Casimir inequalities for a spin-½ Heisenberg strip with four sites, one square, four pentagons and one pendant spin per cell

Each cell n ∈ ℤ has spins aₙ, bₙ, cₙ and dₙ of length ½ (ħ = 1), and

H = Σₙ [aₙ·bₙ + aₙ·cₙ + cₙ·bₙ₊₁ + bₙ·aₙ₊₁ + cₙ·dₙ + cₙ·cₙ₊₁].

Bound the ground-state energy per cell, e, in exact rationals by adding angular momenta.

Bounds and percentage ranges are rounded outwards (lower ends down, upper ends up), but a fraction's decimal after ≈ is rounded to the nearest. The gap and percentages come from the printed bounds.

Averaged over n, let x = ⟨aₙ·bₙ⟩, y = ⟨aₙ·cₙ + cₙ·bₙ₊₁⟩/2, z = ⟨bₙ·aₙ₊₁⟩, u = ⟨cₙ·dₙ⟩ and v = ⟨cₙ·cₙ₊₁⟩, so that e = x + 2y + z + u + v. A block here is two groups of spins, with one coupling inside each and one between them. The pairs in a group of total length A add up to [A(A + 1) − Σs(s + 1)]/2, and groups of lengths A ≥ B have a scalar product in [−B(A + 1), AB]. A block's lowest level, averaged over its images under the lattice's symmetries, is a linear inequality on the means, and a linear program combines these.

Single bonds give x ≥ −3/4, y ≥ −3/4, z ≥ −3/4, u ≥ −3/4 and v ≥ −3/4, so e ≥ −3/4 − 3/2 − 3/4 − 3/4 − 3/4 = −9/2 = −4.5.

Blocks of three spins:
- b₁·(a₁ + a₂) ≥ −½×(1 + 1), so x + z ≥ −1 (the last optimum had −3/2).
- c₁·(a₁ + b₂) ≥ −½×(1 + 1), so y ≥ −1/2 (was −3/4).
- c₁·(d₁ + c₂) ≥ −½×(1 + 1), so u + v ≥ −1 (was −3/2).
Then e = (x + z) + 2y + (u + v) ≥ −1 − 1 − 1 = −3. An optimal point is x = −1/2, y = −1/2, z = −1/2, u = −1/2, v = −1/2.

Blocks of four spins:
- a₂·(b₁ + b₂ + c₂) ≥ −½×(3/2 + 1), so x + y + z ≥ −5/4 (was −3/2).
- c₁·(a₁ + d₁ + b₂) ≥ −½×(3/2 + 1), so 2y + u ≥ −5/4 (was −3/2).
- c₂·(c₁ + d₂ + c₃) ≥ −½×(3/2 + 1), so u + 2v ≥ −5/4 (was −3/2).
Then e = (x + y + z) + (1/2)(2y + u) + (1/2)(u + 2v) ≥ −5/4 − 5/8 − 5/8 = −5/2 = −2.5. An optimal point is x = −3/4, y = −1/4, z = −1/4, u = −3/4, v = −1/4. Such blocks of five or six gain nothing in x, y, z, u and v alone.

Bring in the uncoupled p = ⟨bₙ·cₙ + cₙ·aₙ₊₁⟩/2, q = ⟨aₙ·aₙ₊₁ + bₙ·bₙ₊₁⟩/2 and r = ⟨bₙ·cₙ₊₁ + cₙ·aₙ₊₂⟩/2, which must cancel in the end:
- With a₂ + b₂ of length 0 or 1, (a₂ + b₂)·(b₁ + c₁ + c₂ + a₃) + 3 a₂·b₂ is at least 0 − 9/4 = −9/4 or −3 + 3/4 = −9/4, so 3x + 2y + 2z + 2p + 2q ≥ −9/4.
- With b₁ + b₂ + c₂ of length ½ or 3/2, 3 a₂·(b₁ + b₂ + c₂) + b₁·b₂ + b₁·c₂ + b₂·c₂ is at least −9/4 − 3/4 = −3 or −15/4 + 3/4 = −3, so 3x + 3y + 3z + p + q + r ≥ −3.
- With c₁ + b₂ + c₂ of length ½ or 3/2, −3 b₁·(c₁ + b₂ + c₂) + c₁·b₂ + c₁·c₂ + b₂·c₂ is at least −3/4 − 3/4 = −3/2 or −9/4 + 3/4 = −3/2, so y + v − 2p − 3q − 3r ≥ −3/2.
- With a₁ + c₁ of length 0 or 1, −2 a₂·(a₁ + c₁) + a₁·c₁ is at least 0 − 3/4 = −3/4 or −1 + 1/4 = −3/4, so y − 2p − 2q ≥ −3/4.
- With b₁ + a₂ of length 0 or 1, −2 c₁·(b₁ + a₂) + b₁·a₂ is at least 0 − 3/4 = −3/4 or −1 + 1/4 = −3/4, so z − 4p ≥ −3/4.
Then e = (1/39)(3x + 2y + 2z + 2p + 2q) + (4/13)(3x + 3y + 3z + p + q + r) + (35/78)(2y + u) + (4/39)(y + v − 2p − 3q − 3r) + (1/39)(y − 2p − 2q) + (1/39)(z − 4p) + (8/39)(u + v) + (9/26)(u + 2v) ≥ −3/52 − 12/13 − 175/312 − 2/13 − 1/52 − 1/52 − 8/39 − 45/104 = −185/78 ≈ −2.3718. An optimal point is x = −79/156, y = −1/4, z = −19/52, u = −3/4, v = −1/4, p = 5/52, q = 2/13, r = 3/26.

All two-group blocks of up to six among nine consecutive spins (ordered a₁, b₁, c₁, d₁, a₂, …), with 21 unknowns, give e ≥ −2.2066 from 18 inequalities, a separate certificate that is not printed. The uncoupled p, q and r were picked with hindsight, by trying subsets of the means in this program's certificate.

From above, take products of blocks in which two groups at full length are coupled to their least total spin. The projection theorem gives the moments, and a bond between blocks has their product. Periods of 1 and 2 cells were searched.
- Single spins, repeated every two cells: point a₁, d₁, b₂, c₂ up and b₁, c₁, a₂, d₂ down. Then x = −1/4, y = −1/4, z = 1/4, u = −1/4 and v = −1/4, so e ≤ −1.
- Pairs, repeated every cell: couple a₁ with b₁ to a singlet, so that ⟨a₁·b₁⟩ = −3/4; likewise c₁ with d₁. Then x = −3/4, y = 0, z = 0, u = −3/4 and v = 0, so e ≤ −3/2 = −1.5.
- Up to five spins, repeated every two cells: couple a₁ with b₁ to a singlet, so that ⟨a₁·b₁⟩ = −3/4; couple d₁ + b₂ + c₂ (spin 3/2) with c₁ + a₂ (spin 1) to total spin ½, pointing up, so that, for example, ⟨c₁·d₁⟩ = −5/12, ⟨dᶻ₁⟩ = 5/18 and ⟨cᶻ₁⟩ = −1/6; point d₂ down. Then x = (−3/4 − 5/12)/2 = −7/12, y = (2×0 − 2×5/12)/4 = −5/24, z = 0, u = (−5/12 − 5/36)/2 = −5/18 and v = (−5/12 − 5/108)/2 = −25/108, so e ≤ −163/108 ≈ −1.5093.

Numerically, locally translation-invariant density matrices on 11 spins certify e ≥ −1.927 (0.9 s for the best cluster tried), and a matrix-product state of bond dimension 32 certifies e ≤ −1.890 (1 s). The gap between the rational bounds −2.2066 (from all two-group blocks) and −163/108 is 0.697, about 37% of |e| ≈ 1.890. By the numerical bounds, the rational lower bound's own error is 40 to 46% of that gap.

The matrix-product state has x = −0.319, y = −0.173, z = −0.464, u = −0.596, v = −0.165, p = 0.042, q = 0.134 and r = 0.063 (uncertified). Its excess over −185/78 is the sum of each inequality's slack times its multiplier:

inequality | slack | multiplier | product
3x + 2y + 2z + 2p + 2q ≥ −9/4 | 0.371 | 1/39 | 0.010
3x + 3y + 3z + p + q + r ≥ −3 | 0.371 | 4/13 | 0.114
2y + u ≥ −5/4 | 0.308 | 35/78 | 0.138
y + v − 2p − 3q − 3r ≥ −3/2 | 0.487 | 4/39 | 0.050
y − 2p − 2q ≥ −3/4 | 0.225 | 1/39 | 0.006
z − 4p ≥ −3/4 | 0.118 | 1/39 | 0.003
u + v ≥ −1 | 0.239 | 8/39 | 0.049
u + 2v ≥ −5/4 | 0.324 | 9/26 | 0.112

These products, from the rounded means, add up to 0.482.

With coupling J on the v bonds, e = x + 2y + z + u + Jv. Keep to coupled pairs. Other blocks then matter too:
- c₁·(a₁ + d₁ + b₂ + c₂) ≥ −½×(2 + 1), so 2y + u + v ≥ −3/2.
- c₂·(c₁ + a₂ + d₂ + c₃) ≥ −½×(2 + 1), so y + u + 2v ≥ −3/2.
- c₂·(c₁ + c₃) ≥ −½×(1 + 1), so v ≥ −1/2.

J | optimal x, y, z, u, v | e ≥
0 to 2 | −3/4, −1/4, −1/4, −3/4, −1/4 | −9/4 − (1/4)J
2 to 4 | −3/4, −1/4, −1/4, −1/4, −1/2 | −7/4 − (1/2)J